Which solvable potential comes closest to the Cornell potential for strangeonium?

In the continuum in three dimensions, H = −2∇² + V(r), in GeV and GeV⁻¹, for two quarks of mass 0.5, with V(r) = −0.6/r + 0.15r. With n radial nodes, bound the levels (n = 0, ℓ = 0), (n = 0, ℓ = 1), (n = 1, ℓ = 1) and (n = 2, ℓ = 0) by pointwise comparison with solvable potentials. Errors, in brackets, are relative to the kinetic energy.

Bounds are rounded outwards (lower ones down, upper ones up). Errors and the gap come from the printed numbers.

Let U be V plus the centrifugal term. If U − W ≥ c everywhere, min–max puts each level above c plus W's level, and U − W ≤ c puts it below. Each c is proved in interval arithmetic, for rounded parameters. Only some of the forms tried are listed. On each side the last is the best, leaving aside any that barely improves on a simpler one. Errors are measured from the middle of the node count's interval.

For n = 0, ℓ = 0, U = −0.6/r + 0.15r, and a validated node count gives 0.6020 < E < 0.6021, with a kinetic energy near 0.367.
- The Coulomb form, W = 2[s(s − 1)/r² − b/r], has the level 2[−b²/(2n + 2s)²]. With s = 1 and b = 0.788: W = −1.576/r and U − W ≥ 0.7652, tightest at r ≈ 2.6. Adding 2[−(0.788/2)²] ≈ −0.3105 gives E ≥ 0.454 (40%).
- The Pöschl–Teller form, W = 2[α²s(s − 1)/sinh²(αr) − α²b(b + 1) sech²(αr)], has the level 2[−α²(b − s − 2n)²] if b > s + 2n. With α = 0.26, s = 0.81 and b = 2.44: W = −0.02080728/sinh²(0.26r) − 1.13481472 sech²(0.26r) and U − W ≥ 0.9116, tightest at r ≈ 1.0 and 4.1. Adding 2[−(0.26·1.63)²] ≈ −0.3592 gives E ≥ 0.552 (14%).
- From below, the search found no gain from moving s away from 1 in the Coulomb form.
- The oscillator form, W = 2[s(s − 1)/r² + b²r²], has the level 2[b(4n + 2s + 1)]. With s = 1 and b = 0.117: W = 0.027378r² and U − W ≤ 0.0186, tightest at r ≈ 3.6. Adding 2[0.117·3] ≈ 0.7020 gives E ≤ 0.721 (32%).
- The trigonometric Rosen–Morse form, W = 2[s(s − 1)α²/sin²(αr) − bα cot(αr)], has the level 2[−b²/(2n + 2s)² + α²(n + s)²] inside a wall at π/α. With α = 0.35, s = 1.18 and b = 0.715: W = 0.052038/sin²(0.35r) − 0.5005 cot(0.35r) and U − W ≤ 0.4879, tightest at r ≈ 1.2 and 4.6. Adding 2[0.413² − (0.715/2.36)²] ≈ 0.1576 gives E ≤ 0.646 (12%).
- From above, the search found no gain from moving s away from 1 in the oscillator form.
The gap is 26%. This is how far the two best curves lie from U:
r | 0.77 | 1.7 | 3 | 4.8 | 6.9
probability inside r | 2% | 16% | 49% | 85% | 98%
Pöschl–Teller, below | 0.0275 | 0.0294 | 0.0178 | 0.0108 | 0.1577
trigonometric Rosen–Morse, above | 0.0737 | 0.0120 | 0.0200 | 0.0004 | 0.2209

For n = 0, ℓ = 1, U = −0.6/r + 0.15r + 4/r², and a validated node count gives 1.06180 < E < 1.06181, with a kinetic energy near 0.446.
- Coulomb, with s = 2 and b = 1.8: W = 4/r² − 3.6/r and U − W ≥ 1.3416, tightest at r ≈ 4.5. Adding 2[−(1.8/4)²] ≈ −0.4050 gives E ≥ 0.936 (28%).
- Pöschl–Teller, with α = 0.12, s = 1.78 and b = 7.22: W = 0.03998592/sinh²(0.12r) − 1.70923392 sech²(0.12r) and U − W ≥ 1.9044, tightest at r ≈ 2.9 and 6.3. Adding 2[−(0.12·5.44)²] ≈ −0.85230 gives E ≥ 1.0521 (2.2%).
- Oscillator, with s = 2 and b = 0.0898: W = 4/r² + 0.01612808r² and U − W ≤ 0.2288, tightest at r ≈ 5.3. Adding 2[0.0898·5] ≈ 0.8980 gives E ≤ 1.127 (15%).
- Trigonometric Rosen–Morse, with α = 0.21, s = 2.46 and b = 1.77: W = 0.31677912/sin²(0.21r) − 0.7434 cot(0.21r) and U − W ≤ 0.8021, tightest at r ≈ 2.9 and 6.6. Adding 2[0.5166² − (1.77/4.92)²] ≈ 0.274902 gives E ≤ 1.078 (3.6%).

For n = 1, ℓ = 1, U = −0.6/r + 0.15r + 4/r², and a validated node count gives 1.6312 < E < 1.6313, with a kinetic energy near 0.616.
- Coulomb, with s = 2 and b = 2.98: W = 4/r² − 5.96/r and U − W ≥ 1.7933, tightest at r ≈ 6.0. Adding 2[−(2.98/6)²] ≈ −0.4934 gives E ≥ 1.299 (54%).
- Pöschl–Teller, with α = 0.092, s = 1.78 and b = 11.3: W = 0.0235028352/sinh²(0.092r) − 2.35282272 sech²(0.092r) and U − W ≥ 2.5708, tightest at r ≈ 2.5 and 9.5. Adding 2[−(0.092·7.52)²] ≈ −0.9573 gives E ≥ 1.613 (3.0%).
- Oscillator, with s = 2 and b = 0.071: W = 4/r² + 0.010082r² and U − W ≤ 0.4799, tightest at r ≈ 7.9. Adding 2[0.071·9] ≈ 1.2780 gives E ≤ 1.758 (21%).
- Trigonometric Rosen–Morse, with α = 0.17, s = 2.65 and b = 2.43: W = 0.2527305/sin²(0.17r) − 0.8262 cot(0.17r) and U − W ≤ 1.1167, tightest at r ≈ 2.7 and 9.7. Adding 2[0.6205² − (2.43/7.3)²] ≈ 0.5484 gives E ≤ 1.666 (5.6%).

For n = 2, ℓ = 0, U = −0.6/r + 0.15r, and a validated node count gives 1.8412 < E < 1.8413, with a kinetic energy near 0.697.
- Pöschl–Teller, with α = 0.11, s = 0.78 and b = 9.61: W = −0.00415272/sinh²(0.11r) − 2.46748282 sech²(0.11r) and U − W ≥ 2.3286, tightest at r ≈ 1.0 and 10. Adding 2[−(0.11·4.83)²] ≈ −0.5646 gives E ≥ 1.764 (11%).
- Oscillator, with s = 1 and b = 0.0653: W = 0.00852818r² and U − W ≤ 0.593, tightest at r ≈ 9.2. Adding 2[0.0653·11] ≈ 1.4366 gives E ≤ 2.030 (27%).
- Trigonometric Rosen–Morse, with α = 0.18, s = 1.69 and b = 1.88: W = 0.07556328/sin²(0.18r) − 0.6768 cot(0.18r) and U − W ≤ 1.2132, tightest at r ≈ 1.6 and 11. Adding 2[0.6642² − (1.88/7.38)²] ≈ 0.7525 gives E ≤ 1.966 (18%).

By these comparisons, the step from (n = 1, ℓ = 1) up to (n = 2, ℓ = 0) is between 0.09 and 0.36, which proves their order.